# A lower bound from separate bonds, with squares for the couplings between them: 6 electrons in 5 orbitals of oxirane with its C1–O bond stretched to 1.60 Å

Oxirane (C₂H₄O, SMILES C1CO1, with its heavy atoms numbered from the left), with its C1–O bond stretched from 1.39 to 1.60 Å. Its heavy atoms lie in the xy plane. Bond lengths in Å: C1–C2 1.47. We keep 6 electrons in 5 atom-centred combinations of RHF/6-31G* orbitals, and freeze the other 18. They are 1 = sp(C1), 2 = p(O), 3 = sp(C1→C2), 4 = sp(C2→C1), 5 = pz(O). Only the Coulomb integrals (pp|qq) and the larger exchange integrals (pq|pq) are kept, and the mean field of the others is included in h.

H = Σ h_pq E_pq + ½ Σ (pq|rs) (E_pq E_rs − δ_qr E_ps), where E_pq = a†_p↑ a_q↑ + a†_p↓ a_q↓. It is defined by these rounded integrals, in units of 10 millihartree, with h_pq = h_qp and (pq|rs) = (qp|rs) = (rs|pq). Any others are zero.
h11 = −239, h22 = −318, h33 = −236, h44 = −229, h55 = −310, h12 = 20, h13 = 6, h14 = −9, h23 = 5, h24 = 7, h34 = −40
(11|11) = 64, (11|22) = 42, (11|33) = 59, (11|44) = 38, (11|55) = 39, (22|22) = 82, (22|33) = 32, (22|44) = 34, (22|55) = 71, (33|33) = 79, (33|44) = 48, (33|55) = 31, (44|44) = 78, (44|55) = 33, (55|55) = 76
(13|13) = 5, (25|25) = 4

Proved bounds are rounded outwards, the gaps between them come from the printed numbers, and a number after “at most” is rounded up. Means, estimates and other approximate numbers below are rounded one at a time, so a list of them can miss its exact total in the last digit, and one that shows as zero may just be small. The bounds and gains that are used to compare choices come from unrounded coefficients, so a proof with rounded ones can differ from them. Choices that are combined are tuned again together, so their gains do not simply add.

The aim is to bound the lowest energy E of 6 electrons from below, while solving nothing larger than two orbitals. Write E12 for E_pq with p = 1 and q = 2, n1 = E11, T12 = E12 + E21, d1 = n1 (n1 − 1)/2 for double occupation, and |X|² = X†X.

An exchange integral K = (pq|pq) contributes −½ K n_p n_q − 2K S_p·S_q + K P_pq to H, where S_p is the spin in orbital p and P_pq = (E_pq² + E_qp²)/2 moves a pair. Between fragments, count its first term as part of the Coulomb repulsion.

## Choosing the fragments

Keep together pairs of orbitals that form bonds in the Hartree–Fock state, and give each fragment the number of electrons that it has there, rounded:
A: orbitals 1 and 2, joined by h12 = 20, with two electrons
B: orbitals 3 and 4, joined by h34 = −40, with two electrons
C: orbital 5, with two electrons
Solving each bond in the mean field of the rest gives occupations near m = (0.5, 1.5, 1, 1, 2). The potential that these put on each orbital from the other fragments is (172.5, 204, 138.25, 136, 187). Measure each fragment's excess of electrons Q, and each bond's dipole D, from them:
QA = n1 + n2 − 2, QB = n3 + n4 − 2, QC = n5 − 2
DA = (n1 − n2)/2 + 0.5, DB = (n3 − n4)/2

Then, with the mean field's double counting as the constant,
H = −520.25 + HA + HB + HC + W + 6 T13 − 9 T14 + 5 T23 + 7 T24 − 10 S1·S3 + 5 P13 − 8 S2·S5 + 4 P25
HA = −66.5 n1 − 114 n2 + 64 d1 + 82 d2 + 42 n1 n2 + 20 T12
HB = −97.75 n3 − 93 n4 + 79 d3 + 78 d4 + 48 n3 n4 − 40 T34
HC = −123 n5 + 76 d5
W = 40.125 QA QB + 54 QA QC + 8.25 QA DB + 32 QB QC + 14.25 QB DA − 30 QC DA − 2 QC DB + 20.5 DA DB

## A trial state

Each bond's lowest singlet comes from a 3 × 3 matrix. With the electrons created in the order of their orbitals, up before down, the fragments' states are close to
φA = 13|20⟩ − 35|↑↓⟩ + 35|↓↑⟩ + 50|02⟩, with ⟨HA⟩ ≈ −174.33 and ⟨DA²⟩ ≈ 0.32
φB = 43|20⟩ + 50|↑↓⟩ − 50|↓↑⟩ + 40|02⟩, with ⟨HB⟩ ≈ −209.01 and ⟨DB²⟩ ≈ 0.41
φC = |2⟩, with ⟨HC⟩ ≈ −170.00
From the unrounded means, their product Φ has an energy of about −1073.57. Mixing in a little of what the couplings do to it, in amounts that are tuned numerically with the whole of H, gives
ψ = (1 − 0.13 DA DB − 0.03 E13 + 0.03 E14 − 0.06 E23 − 0.03 E24 − 0.09 E31 + 0.11 E41 − 0.03 E42) Φ
and summing exactly over its determinants shows that E ≤ −1075.41.

## A first bound

Each T lies between −2 and 2, so the hops between fragments contribute at least −54. Each P_pq − 2 S_p·S_q is at least −1, as its two parts act on different occupations, so the exchange contributes at least −9. W has only cross terms, and since 2xy ≥ −x² − y², it becomes a sum of squares once enough of each Q² and D² is added. What is added is subtracted from that fragment's Hamiltonian. The amounts are tuned numerically. A Q² costs nothing so long as the fragment still prefers its own number of electrons, but a D² costs its mean value, so the tuning keeps those small.

Completing squares exactly, with the last Q eliminated, confirms that
W + 19.7 QA² + 38.6 QB² + 48.4 QC² + 19 DA² + 9.7 DB² ≥ 0.
Subtract from each fragment's Hamiltonian all the terms that were added for it to complete squares, and also μQ, with μ = 12, which changes nothing as the Q add up to zero. Its lowest levels with each number of electrons, rounded down, are then these.

| fragment | 0 | 1 | 2 | 3 | 4 |
| --- | --- | --- | --- | --- | --- |
| A | −59.55 | −132.01 | −181.13 | −175.63 | −154.55 |
| B | −130.40 | −164.48 | −213.11 | −204.70 | −210.90 |
| C | −169.60 | −159.40 | −170.00 | none | none |

Adding the lowest of each gives E ≥ −520.25 − 54 − 9 − 181.13 − 213.11 − 170 = −1147.49.

The lower bound is at most 72.08 below the upper bound. Evaluating each nonnegative part in ψ shows where that slack lies.

| part | slack |
| --- | --- |
| the bound on the hops | 51.13 |
| the bound on the exchange | 9.03 |
| the quadratic form | 9.61 |
| fragment A, above its lowest level | 1.73 |
| fragment B, above its lowest level | 0.59 |
| fragment C, above its lowest level | 0.00 |
| rounding of the total and of the rows above | −0.01 |

## What to improve

The couplings lower the energy from Φ to ψ by only about 1.84, as they act at second order, while this bound pays for them at first order. The cure is to use squares whose large part gives zero on Φ.

For the hops, it may help to use each bond's bonding and antibonding orbitals, which are nearly full and nearly empty unless the bond is stretched. Name them after the bond, with a star for antibonding. Before normalizing, simple ones are
A = (1, −2) and A* = (2, 1) on orbitals 1 and 2, with ⟨nA*⟩ ≈ 0.04 in φA
B = (1, 1) and B* = (1, −1) on orbitals 3 and 4, with ⟨nB*⟩ ≈ 0.02 in φB
Between the normalized orbitals, the hops are
−(27/√10) T(A, B) + (19/√10) T(A, B*) + (6/√10) T(A*, B) + (28/√10) T(A*, B*)

With the best coefficients, better squares would gain this much (computed, not proved).

| better squares for | gain |
| --- | --- |
| the hops as they stand | 18.12 |
| the hops in terms of bonding and antibonding orbitals | 49.08 |
| the exchange | 7.95 |
| the dipoles | 9.01 |

Combined with the exchange and the dipoles, the two ways of treating the hops would gain about 33.04 and 62.79 in all, when tuned together. Treat the hops in terms of bonding and antibonding orbitals, the exchange and the dipoles.

Besides rounding, two things can make a proof fall short: its tuning leaves safety margins, and it doesn't split a coupling between two fragments if either unrounded part would be under a fifth of it.

## Squares for the hops that Pauli's principle blocks

A hop τ T between two nearly full orbitals p and q can hardly act. Summing over spin, |α a_p† − τ a_q†|²/α = τ T_pq + α (2 − n_p) + (τ²/α)(2 − n_q), in which both new terms nearly vanish on Φ. Between two nearly empty orbitals, use |α a_p + τ a_q|²/α in the same way. With α tuned, and rounding up,
−(27/√10) T(A, B) + 5.33(2 − nA) + 13.7(2 − nB) ≥ 0
(28/√10) T(A*, B*) + 5 nA* + 15.7 nB* ≥ 0

## Squares for the charge transfer

Let [Q > 0] and [Q < 0] project on too many and too few electrons in the fragment of orbital p. Removing an electron from p either starts from Q > 0 or ends at Q < 0, so, summing over spin,
|α a_p [Q > 0] + τ a_q|²/α + |α′ a_p† [Q < 0] − τ a_q†|²/α′ = τ T_pq + α n_p [Q > 0] + (τ²/α) n_q + α′ (2 − n_p) [Q < 0] + (τ²/α′)(2 − n_q).
The terms with α and α′ act only on ionized fragments, whose levels have room to come down. A hop's coefficient can be split into a part τ for each of its ends, to use the room in both fragments. With tuned values, and rounding up,
(6/√10) T(A, B*) + 1.17 nA [QA > 0] + 3.1 nB* + 14(2 − nA) [QA < 0] + 0.26(2 − nB*) ≥ 0
(13/√10) T(A, B*) + 13 nB* [QB > 0] + 1.3 nA + 11.1(2 − nB*) [QB < 0] + 1.53(2 − nA) ≥ 0
(6/√10) T(A*, B) + 3.4 nB [QB > 0] + 1.06 nA* + 11(2 − nB) [QB < 0] + 0.33(2 − nA*) ≥ 0

## Squares for the exchange

The spin S_p of one orbital in a bond turns the bond's singlet into its triplet. So does the anti-Hermitian spin current S_pq − S_qp, where S_pq = ½ a_p† σ a_q with σ the Pauli matrices. A combination Y of the two annihilates the singlet if, apart from its sign, the current's coefficient is the covalent amplitude divided by the sum of the ionic ones. Rounding that gives
Y2 = S2 − 0.56(S12 − S21)
Y3 = S3 − 0.6(S34 − S43)

The spin of a filled or empty orbital gives zero on Φ as it is, so there Y_p = S_p. For a spin S_r in another fragment, summing over components, |α Y_p + ½ τ S_r|²/α = τ S_p·S_r + α |Y_p|² + (τ²/4α) S_r², and α can grow until an excited level of p's fragment comes down to its ground state. With tuned values, and rounding up,
−10 S1·S3 + 14.8|Y3|² + 1.69 S1² ≥ 0
−8 S2·S5 + 3.73|Y2|² + 4.3 S5² ≥ 0

Removing a pair from orbital p, with b_p = a_p↓ a_p↑, either starts from Q > 0 in its fragment or ends at Q < −1. With brackets for the projectors on these, and e_p = 1 − n_p + d_p for an empty orbital, the squares |α b_p [Q > 0] + τ b_q|²/α + |α′ b_p† [Q < −1] + τ b_q†|²/α′ give, after rounding up,
5 P13 + 9.24 d3 [QB > 0] + 2.71 d1 + 64 e3 [QB < −1] + 0.4 e1 ≥ 0
4 P25 + 3.54 e5 [QC < −1] + 4.53 e2 ≥ 0

## Squares for the dispersion

Give half of each product of two dipoles to each of its bonds. The terms of W with a dipole are then Σ D V, where the fields are
VA = 14.25 QB − 30 QC + 10.25 DB
VB = 8.25 QA − 2 QC + 10.25 DA
D doesn't vanish on a bond's state φ, but the anti-Hermitian current E_pq − E_qp excites φ in nearly the same way. So R = D + y (E_pq − E_qp) nearly annihilates it, when y minimizes the length of Rφ:
RA = DA + 0.35(E12 − E21), with ⟨|RA|²⟩ ≈ 0.013 in φA
RB = DB − 0.41(E34 − E43), with ⟨|RB|²⟩ ≈ 0.001 in φB
The current drops out of the cross term of the square w |R + V/2w|² = w |R|² + D V + V²/4w, because it commutes with V. That replaces D V by −V²/4w, a polarization energy, and subtracts w |R|² from the bond's Hamiltonian. So w can grow until that brings one of the bond's other levels down to φ. Tuning all the coefficients together gives w = 25.5 for A and w = 27.3 for B. What is left of W is its terms with two Q, which we call W′.

## The improved bound

Completing squares exactly, with the last Q eliminated, confirms that
W′ − VA²/102 − VB²/109.2 + 27.7 QA² + 16.3 QB² + 39.1 QC² + 1.8 DA² + 6 DB² ≥ 0.
Subtract from each fragment's Hamiltonian all the terms that were added for it to complete squares, and also μQ, with μ = −4, which changes nothing as the Q add up to zero. Its lowest levels with each number of electrons, rounded down, are then these.

| fragment | 0 | 1 | 2 | 3 | 4 |
| --- | --- | --- | --- | --- | --- |
| A | −172.94 | −180.93 | −181.89 | −181.69 | −176.40 |
| B | −209.32 | −211.62 | −213.15 | −212.34 | −169.34 |
| C | −167.94 | −169.33 | −170.00 | none | none |

Adding the lowest of each gives E ≥ −520.25 − 181.89 − 213.15 − 170 = −1085.29.

The lower bound is at most 9.88 below the upper bound. Evaluating each nonnegative part in ψ shows where that slack lies.

| part | slack |
| --- | --- |
| the squares for T(A, B) | 0.42 |
| the squares for T(A, B*) | 1.62 |
| the squares for T(A*, B) | 0.57 |
| the squares for T(A*, B*) | 0.44 |
| the squares for S1·S3 | 0.67 |
| the squares for P13 | 0.37 |
| the squares for S2·S5 | 0.04 |
| the squares for P25 | 0.16 |
| the square with RA | 0.57 |
| the square with RB | 0.10 |
| the quadratic form | 2.31 |
| fragment A, above its lowest level | 1.98 |
| fragment B, above its lowest level | 0.65 |
| fragment C, above its lowest level | 0.00 |
| rounding of the total and of the rows above | −0.02 |

## Result

So −1085.29 ≤ E ≤ −1075.41 is proved for this Hamiltonian. The window is 9.88 wide (about 99 millihartree). Diagonalizing in floating point gives E ≈ −1075.59, which isn't part of the proof.

# The same method for two N–H σ bonds and one lone pair of ammonia oxide

Ammonia oxide (H₃NO, SMILES [NH3+][O-]). Bond lengths in Å: N–H4, N–H5 1.04. We keep 6 electrons in 5 atom-centred combinations of RHF/def2-SVP orbitals, and freeze the other 12. They are 1 = sp(N→H4), 2 = s(H4), 3 = sp(N→H5), 4 = s(H5), 5 = p(O). Only the Coulomb integrals (pp|qq) and the larger exchange integrals (pq|pq) are kept, and the mean field of the others is included in h. Off-diagonal elements of h that are smaller than 20 millihartree are dropped.

H = Σ h_pq E_pq + ½ Σ (pq|rs) (E_pq E_rs − δ_qr E_ps), where E_pq = a†_p↑ a_q↑ + a†_p↓ a_q↓. It is defined by these rounded integrals, in millihartree, with h_pq = h_qp and (pq|rs) = (qp|rs) = (rs|pq). Any others are zero.
h11 = −3239, h22 = −2186, h33 = −3225, h44 = −2176, h55 = −2373, h12 = −395, h13 = −94, h14 = −55, h15 = 100, h23 = −55, h24 = −74, h34 = −399, h35 = −51
(11|11) = 936, (11|22) = 523, (11|33) = 752, (11|44) = 399, (11|55) = 344, (22|22) = 789, (22|33) = 400, (22|44) = 277, (22|55) = 254, (33|33) = 937, (33|44) = 522, (33|55) = 341, (44|44) = 781, (44|55) = 253, (55|55) = 765
(13|13) = 72

The aim is to bound the lowest energy E of 6 electrons from below, while solving nothing larger than two orbitals.

## Choosing the fragments

Keep together pairs of orbitals that form bonds in the Hartree–Fock state, and give each fragment the number of electrons that it has there, rounded:
A: orbitals 1 and 2, joined by h12 = −395, with two electrons
B: orbitals 3 and 4, joined by h34 = −399, with two electrons
C: orbital 5, with two electrons
Solving each bond in the mean field of the rest gives occupations near m = (1.3, 0.7, 1.2, 0.8, 2). The potential that these put on each orbital from the other fragments is (1866.4, 1209.6, 1892.8, 1218.6, 1236.6). Measure each fragment's excess of electrons Q, and each bond's dipole D, from them:
QA = n1 + n2 − 2, QB = n3 + n4 − 2, QC = n5 − 2
DA = (n1 − n2)/2 − 0.3, DB = (n3 − n4)/2 − 0.2

Then, with the mean field's double counting as the constant,
H = −4496.24 + HA + HB + HC + W − 94 T13 − 55 T14 + 100 T15 − 55 T23 − 74 T24 − 51 T35 − 144 S1·S3 + 72 P13
HA = −1372.6 n1 − 976.4 n2 + 936 d1 + 789 d2 + 523 n1 n2 − 395 T12
HB = −1332.2 n3 − 957.4 n4 + 937 d3 + 781 d4 + 522 n3 n4 − 399 T34
HC = −1136.4 n5 + 765 d5
W = 448 QA QB + 299 QA QC + 220 QA DB + 297 QB QC + 219 QB DA + 90 QC DA + 88 QC DB + 194 DA DB

## A trial state

Each bond's lowest singlet comes from a 3 × 3 matrix. With the electrons created in the order of their orbitals, up before down, the fragments' states are close to
φA = 50|20⟩ + 45|↑↓⟩ − 45|↓↑⟩ + 26|02⟩, with ⟨HA⟩ ≈ −2506.0 and ⟨DA²⟩ ≈ 0.38
φB = 50|20⟩ + 45|↑↓⟩ − 45|↓↑⟩ + 27|02⟩, with ⟨HB⟩ ≈ −2450.1 and ⟨DB²⟩ ≈ 0.39
φC = |2⟩, with ⟨HC⟩ ≈ −1507.8
From the unrounded means, their product Φ has an energy of about −10960.5. Mixing in a little of what the couplings do to it, in amounts that are tuned numerically with the whole of H, gives
ψ = (1 − 0.09 DA DB + 0.03 E13 + 0.02 E14 − 0.11 E15 + 0.02 E23 + 0.02 E24 + 0.04 E25 + 0.03 E31 + 0.02 E32 + 0.05 E35 + 0.02 E41 + 0.02 E42 − 0.02 E45) Φ
and summing exactly over its determinants shows that E ≤ −10979.0.

## A first bound

Each T lies between −2 and 2, so the hops between fragments contribute at least −858. Each P_pq − 2 S_p·S_q is at least −1, as its two parts act on different occupations, so the exchange contributes at least −72.

Completing squares exactly, with the last Q eliminated, confirms that
W + 522 QA² + 513 QB² + QC² + 138 DA² + 139 DB² ≥ 0.
Subtract from each fragment's Hamiltonian all the terms that were added for it to complete squares, and also μQ, with μ = −217, which changes nothing as the Q add up to zero. Its lowest levels with each number of electrons, rounded down, are then these.

| fragment | 0 | 1 | 2 | 3 | 4 |
| --- | --- | --- | --- | --- | --- |
| A | −2534.5 | −2385.4 | −2561.9 | −2370.6 | −2547.5 |
| B | −2491.6 | −2344.9 | −2506.3 | −2275.0 | −2396.8 |
| C | −438.0 | −1354.4 | −1507.8 | none | none |

Adding the lowest of each gives E ≥ −4496.24 − 858 − 72 − 2561.9 − 2506.3 − 1507.8 = −12002.24.

The lower bound is at most 1023.3 below the upper bound.

| part | slack |
| --- | --- |
| the bound on the hops | 828.9 |
| the bound on the exchange | 72.0 |
| the quadratic form | 105.7 |
| fragment A, above its lowest level | 8.4 |
| fragment B, above its lowest level | 4.7 |
| fragment C, above its lowest level | 3.5 |
| rounding of the total and of the rows above | 0.1 |

## What to improve

The couplings lower the energy from Φ to ψ by only about 18.5, as they act at second order, while this bound pays for them at first order.

For the hops, it may help to use each bond's bonding and antibonding orbitals, which are nearly full and nearly empty unless the bond is stretched. Before normalizing, simple ones are
A = (4, 3) and A* = (3, −4) on orbitals 1 and 2, with ⟨nA*⟩ ≈ 0.02 in φA
B = (4, 3) and B* = (3, −4) on orbitals 3 and 4, with ⟨nB*⟩ ≈ 0.02 in φB
Between the normalized orbitals, the hops are
−139.6 T(A, B) + 5.8 T(A, B*) + 5.8 T(A*, B) − 28.4 T(A*, B*) + 80 T(A, 5) + 60 T(A*, 5) − 40.8 T(B, 5) − 30.6 T(B*, 5)

With the best coefficients, better squares would gain this much (computed, not proved).

| better squares for | gain |
| --- | --- |
| the hops as they stand | 407.3 |
| the hops in terms of bonding and antibonding orbitals | 788.9 |
| the exchange | 54.9 |
| the dipoles | 100.9 |

Combined with the exchange and the dipoles, the two ways of treating the hops would gain about 579.9 and 953.2 in all, when tuned together. Treat the hops in terms of bonding and antibonding orbitals, the exchange and the dipoles.

## Squares for the hops that Pauli's principle blocks

With α tuned, and rounding up,
−139.6 T(A, B) + 142(2 − nA) + 137.3(2 − nB) ≥ 0
−28.4 T(A*, B*) + 27.7 nA* + 29.2 nB* ≥ 0
80 T(A, 5) + 94(2 − nA) + 68.1(2 − n5) ≥ 0
−40.8 T(B, 5) + 46.8(2 − nB) + 35.6(2 − n5) ≥ 0

## Squares for the charge transfer

With tuned values, and rounding up,
5.8 T(A, B*) + 5.6 nA [QA > 0] + 6.1 nB* + 62(2 − nA) [QA < 0] + 0.6(2 − nB*) ≥ 0
5.8 T(A*, B) + 5.9 nB [QB > 0] + 5.8 nA* + 54(2 − nB) [QB < 0] + 0.7(2 − nA*) ≥ 0
38 T(A*, 5) + 182 nA* [QA > 0] + 8 n5 + 72.8(2 − nA*) [QA < 0] + 19.9(2 − n5) ≥ 0
22 T(A*, 5) + 90(2 − n5) [QC < 0] + 5.4(2 − nA*) ≥ 0
−30.6 T(B*, 5) + 158 nB* [QB > 0] + 6 n5 + 55.9(2 − nB*) [QB < 0] + 16.8(2 − n5) ≥ 0

## Squares for the exchange

The spin S_p of one orbital in a bond turns the bond's singlet into its triplet. So does the anti-Hermitian spin current S_pq − S_qp, where S_pq = ½ a_p† σ a_q with σ the Pauli matrices. A combination Y of the two annihilates the singlet if, apart from its sign, the current's coefficient is the covalent amplitude divided by the sum of the ionic ones. Rounding that gives
Y1 = S1 − 0.59(S12 − S21)
Y3 = S3 − 0.58(S34 − S43)

With tuned values, and rounding up,
−41 S1·S3 + 68|Y1|² + 6.2 S3² ≥ 0
−103 S1·S3 + 177|Y3|² + 15 S1² ≥ 0

Removing a pair from orbital p, with b_p = a_p↓ a_p↑, either starts from Q > 0 in its fragment or ends at Q < −1. With brackets for the projectors on these, and e_p = 1 − n_p + d_p for an empty orbital, the squares |α b_p [Q > 0] + τ b_q|²/α + |α′ b_p† [Q < −1] + τ b_q†|²/α′ give
23 P13 + 77 d1 [QA > 0] + 6.9 d3 + 289 e1 [QA < −1] + 1.9 e3 ≥ 0
49 P13 + 149 d3 [QB > 0] + 16.2 d1 + 408 e3 [QB < −1] + 5.9 e1 ≥ 0

## Squares for the dispersion

The terms of W with a dipole are then Σ D V, where the fields are
VA = 219 QB + 90 QC + 97 DB
VB = 220 QA + 88 QC + 97 DA
D doesn't vanish on a bond's state φ, but the anti-Hermitian current E_pq − E_qp excites φ in nearly the same way. So R = D + y (E_pq − E_qp) nearly annihilates it, when y minimizes the length of Rφ:
RA = DA − 0.39(E12 − E21), with ⟨|RA|²⟩ ≈ 0.005 in φA
RB = DB − 0.4(E34 − E43), with ⟨|RB|²⟩ ≈ 0.004 in φB
Tuning all the coefficients together gives w = 281 for A and w = 320 for B.

## The improved bound

Completing squares exactly, with the last Q eliminated, confirms that
W′ − VA²/1124 − VB²/1280 + 306 QA² + 304 QB² + 36 QC² + 15 DA² + 18 DB² ≥ 0.
Subtract from each fragment's Hamiltonian all the terms that were added for it to complete squares, and also μQ, with μ = −115, which changes nothing as the Q add up to zero. Its lowest levels with each number of electrons, rounded down, are then these.

| fragment | 0 | 1 | 2 | 3 | 4 |
| --- | --- | --- | --- | --- | --- |
| A | −2529.4 | −2541.4 | −2546.7 | −2543.0 | −2437.1 |
| B | −2458.7 | −2468.0 | −2472.0 | −2468.1 | −2327.1 |
| C | −834.8 | −1531.8 | −1535.8 | none | none |

Adding the lowest of each gives E ≥ −4496.24 − 2546.7 − 2472 − 1535.8 = −11050.74.

The lower bound is at most 71.8 below the upper bound.

| part | slack |
| --- | --- |
| the squares for T(A, B) | 5.2 |
| the squares for T(A, B*) | 1.5 |
| the squares for T(A*, B) | 1.6 |
| the squares for T(A*, B*) | 2.3 |
| the squares for T(A, 5) | 3.0 |
| the squares for T(A*, 5) | 9.5 |
| the squares for T(B, 5) | 1.6 |
| the squares for T(B*, 5) | 7.4 |
| the squares for S1·S3 | 9.1 |
| the squares for P13 | 10.2 |
| the square with RA | 2.9 |
| the square with RB | 2.4 |
| the quadratic form | 7.2 |
| fragment A, above its lowest level | 3.9 |
| fragment B, above its lowest level | 3.7 |
| fragment C, above its lowest level | 0.1 |
| rounding of the total and of the rows above | 0.2 |

## Result

So, rounding outwards, −11050.8 ≤ E ≤ −10979.0 is proved for this Hamiltonian. The window is 71.8 millihartree wide. Diagonalizing in floating point gives E ≈ −10980.7, which isn't part of the proof.